An image state above a dielectric film

A film of thickness d = 10 and permittivity 11/9 lies on a metal, so v = 0.025/z + 0.2475Σ (−0.1)ⁿ⁻¹/(z + 10n) over n ≥ 1. In atomic units H = −½ d²/dz² + V on the continuum z > 0, with a hard wall at 0 and V = −v. Enclose E, the lowest level.

Bounds are rounded outwards (lower ones down, upper ones up), and coefficients so as to raise the parabola. Gaps and percentages come from the printed numbers.

Near 0, v ≈ 0.025/z + 0.02359, and far out v ≈ 0.25/z − (45/22)/z². Since V ≥ −0.25/z, the Coulomb level with no nodes, n = 1, gives E ≥ −0.25²/(2·1²) = −1/32. V is concave in z², so it lies below the parabola −0.01301 + 0.00001047z² that touches at z = 18. Its frequency is ω = √0.00002094, so E ≤ −0.01301 + 1.5ω ≤ −0.00614.

The positive function ψ = z (z + 9.9)^(0.99) exp(−0.127z) has
  Hψ/ψ = V − 0.0080645 + 0.027/z + 0.22573/(z + 9.9) + 0.00495/(z + 9.9)².
Interval arithmetic shows that this exceeds −0.00815 everywhere, so by Barta's theorem E does too.
Some values, each from the unrounded v:
z | z·v | V | parabola | Hψ/ψ
0.5 | 0.0362 | −0.0724 | −0.0130 | −0.00475
2 | 0.0641 | −0.0321 | −0.0130 | −0.00763
4 | 0.0919 | −0.0230 | −0.0128 | −0.00801
8 | 0.128 | −0.0161 | −0.0123 | −0.00811
10 | 0.141 | −0.0141 | −0.0120 | −0.00812
20 | 0.179 | −0.00893 | −0.00882 | −0.00809
40 | 0.208 | −0.00520 | 0.00374 | −0.00806
80 | 0.227 | −0.00284 | 0.0540 | −0.00805

Temple's E ≥ ⟨H⟩ − variance/(ρ − ⟨H⟩) needs a floor ρ under all but one level. Counting nodes in a staircase below V gives ρ = −0.00353. The trial φ = z (1 + 0.105z)exp(−0.13z) has Hφ = z (0.016225 − 0.00088725z)exp(−0.13z) + (V + 0.025/z)φ, so ⟨H⟩ ≈ 0.0038637 − 0.0119482 = −0.0080845, the first term being kinetic, with variance 1.53e-8. Subtracting 1.53e-8/0.00455 gives E ≥ −0.008088.

Lehmann's and Ritz's bounds from z (1 + (α − 0.025)z)exp(−αz), with a geometric sequence of α chosen afresh in each row. The moments (uncertified) are Ritz's, and the variance is that of the mixture with the highest Temple bound. Gaps are relative to the binding at the best upper bound.
functions | first α | ratio | ⟨z⟩ | ⟨v⟩ | variance | lower | upper | gap/binding | seconds, given the α
1 | 0.13 | – | 16.1 | 0.0119 | 1.5e-8 | −0.0080879 | −0.0080845 | 4.2e-4 | 0.008
2 | 0.064 | 2 | 16.3 | 0.0118 | 4.7e-10 | −0.0080862689 | −0.0080862603 | 1.1e-6 | 0.008
3 | 0.089 | 1.2 | 16.3 | 0.0118 | 7.9e-12 | −0.00808626694 | −0.00808626647 | 5.8e-8 | 0.01

So −0.00808626694 ≤ E ≤ −0.00808626647. Half of the variance comes from z < 6.7 with one function, and from z < 43 with 3. Relative to the binding energy, the earlier lower bounds fall short of the best upper one by 286% (Coulomb) and 0.79% (Barta). The state is bound by about 220 meV, 0.86 nm above the wall on average.

Varying d:
d | parabola | lower | upper
3.5 | −0.00911 | −0.0134219 | −0.0134218
7 | −0.00715 | −0.0097355 | −0.0097354
10 | −0.00614 | −0.0080863 | −0.0080862
14 | −0.00523 | −0.0067119 | −0.0067118
28 | −0.00359 | −0.0044430 | −0.0044429